First hole band in a continuum model of twisted bilayer MoSe₂ at 3°

Take a moiré period of 6.3 nm and a mass of 0.6 mₑ, rounded so that a wave p = (h, j), in reciprocal vectors 60° apart, costs 84|p|² = 84(h² + hj + j²) meV. Summing over g = (1, 0), (−1, 1), (0, −1), and with illustrative couplings, one valley's holes see −16 Σ cos(g·r + 50°) in layer 1 and −16 Σ cos(g·r − 50°) in layer 2. Tunnelling out of layer 2 multiplies by −9 Σ exp(iq·r), over q = (−1/3, −1/3), (2/3, −1/3), (−1/3, 2/3). Bloch vector k has p = k + G + K in layer 1 and k + G − K in layer 2, with K = (1/3, 1/3). G is any reciprocal vector. With bands E₁(k) ≤ E₂(k) ≤ …, bound the first one's width W and the gap Δ = min E₂ − max E₁, and test whether the band is topological.

Bounds not marked as approximate are rounded outwards (lower ones down, upper ones up), scaled squared distances up and margins down. Percentages and bounds on W and Δ come from the printed numbers.

The potential is at least −30.9 and the tunnelling at most 27 in norm, so H ≥ 84|p|² − 57.9. Using that on the waves beyond a cutoff, in the Schur complement, gives a lower matrix to set against Ritz's. At Γ and ±K, combine each wave with its turns by 120°, which takes (1, 0) to (−1, 1), and by 240°, weighted by 1, ωᵐ and ω²ᵐ, with ω = exp(2πi/3). H conserves this rotation index m, and the waves with |p|² ≤ 1/3 give these small matrices:

k | m | layer: diagonal entry | size of coupling | lowest level ≤ | with more waves
Γ | 0 | 1: 28 − 16 cos 50° ≈ 17.72; 2: 28 − 16 cos 50° ≈ 17.72 | 18 | −0.28 | [−4.33, −4.32]
Γ | 1 | 1: 28 − 16 cos 170° ≈ 43.76; 2: 28 − 16 cos 170° ≈ 43.76 | 9 | 34.76 | [26.78, 26.79]
Γ | 2 | 1: 28 − 16 cos 290° ≈ 22.53; 2: 28 − 16 cos 290° ≈ 22.53 | 9 | 13.53 | [12.59, 12.60]
K | 0 | 1: 28 − 16 cos 50° ≈ 17.72; 2: 0 | 9√3 | −9.07 | [−14.27, −14.26]
K | 1 | 1: 28 − 16 cos 290° ≈ 22.53 | – | 22.53 | [19.06, 19.07]
K | 2 | 1: 28 − 16 cos 170° ≈ 43.76 | – | 43.76 | [34.68, 34.69]

Inversion with the layers swapped gives −K the levels of K, with the same m. In the whole zone |k| ≤ 1/√3, and one lower matrix serves for all levels below 21 if the omitted waves lie higher:

waves | omitted waves at least | upper − lower for E₁ and E₂ at the corners
24 | 84(√(13/3) − 1/√3)² − 57.9 ≈ 132 | up to about 0.47
42 | 84(√(19/3) − 1/√3)² − 57.9 ≈ 258 | up to about 0.0060

The symmetry k → −k, the rotations and a mirror with complex conjugation leave 1/12 of the zone, a triangle with corners Γ = (0, 0), M = (1/2, 0) and K = (1/3, 1/3). Cut it into cells, and let μ ≤ E₁ be the lower matrix's least eigenvalue. For any point c, μ − 84|k − c|² is concave in k, so its least value at the corners bounds the whole cell. With rounded entries, four triangles give E₁ ≥ −14.86:

corners | μ there | c | 84 × squared distance to c | least difference
Γ, M, (1/6, 1/6) | −4.33, −12.94, −10.60 | (0.35, 0) | 10.29, 1.89, 2.59 | −14.83
(1/6, 1/6), (1/3, 1/12), K | −10.60, −12.27, −14.27 | (0.33, 0.26) | 4.26, 2.58, 0.48 | −14.86
(1/3, 1/12), (5/12, 1/6), K | −12.27, −13.62, −14.27 | (0.33, 0.26) | 2.58, 0.69, 0.48 | −14.85
(1/3, 1/12), M, (5/12, 1/6) | −12.27, −12.94, −13.62 | (0.44, 0.12) | 1.40, 0.91, 0.14 | −13.85

From above, freeze each cell's lowest state at its centre. Its energy is convex in k, so the corners prove E₁ ≤ −1.65:

corners | frozen state's energy there
Γ, (1/4, 0), (1/12, 1/12) | −1.65, −7.89, −6.29
(1/12, 1/12), (1/4, 0), (1/6, 1/6) | −6.07, −8.58, −9.96
(1/6, 1/6), M, K | −9.45, −10.54, −12.73
(1/4, 0), M, (1/6, 1/6) | −8.95, −11.74, −9.03

E₂ is bounded from below like E₁, after adding to the lower matrix a large multiple of the projector on the centre's lowest state, which has rank one. Conversely, E₁ ≤ −14.260 at K, E₁ ≥ −4.330 at Γ and E₂ ≤ 10.279 at M, so Δ ≤ 14.609 and W ≥ 9.930. The slack is the distance to that, as a share of it. Now bisect the worst cell repeatedly, each half keeping its parent's bound if that is better. Here the corner values and distances aren't rounded.

triangles, at most | min E₁ ≥ | max E₁ ≤ | min E₂ ≥ | W ≤ | slack | time
4 | −14.77 | −1.65 | 8.93 | 13.12 | 32% | 0.1 s
16 | −14.271 | −4.327 | 10.253 | 9.944 | 0.14% | 0.4 s
64 | −14.271 | −4.327 | 10.276 | 9.944 | 0.14% | 0.95 s

So 9.930 ≤ W ≤ 9.944 and 14.603 ≤ Δ ≤ 14.609 meV. The band is isolated, with Δ/W ≥ 1.4, and has m = 0, 0 and 0 at Γ, K and −K. Up to sign, their sum is the Chern number modulo 3, so that is a multiple of 3, perhaps zero.

As the tunnelling varies from its 9 meV, these are the lowest state's m and the least margin by which it lies below the next:

tunnelling | Γ | K | −K
2 | 0, by 8.2 | 0, by 21 | 0, by 21
5 | 0, by 12 | 0, by 26 | 0, by 26
12 | 0, by 20 | 0, by 37 | 0, by 37
30 | 0, by 39 | 0, by 56 | 0, by 56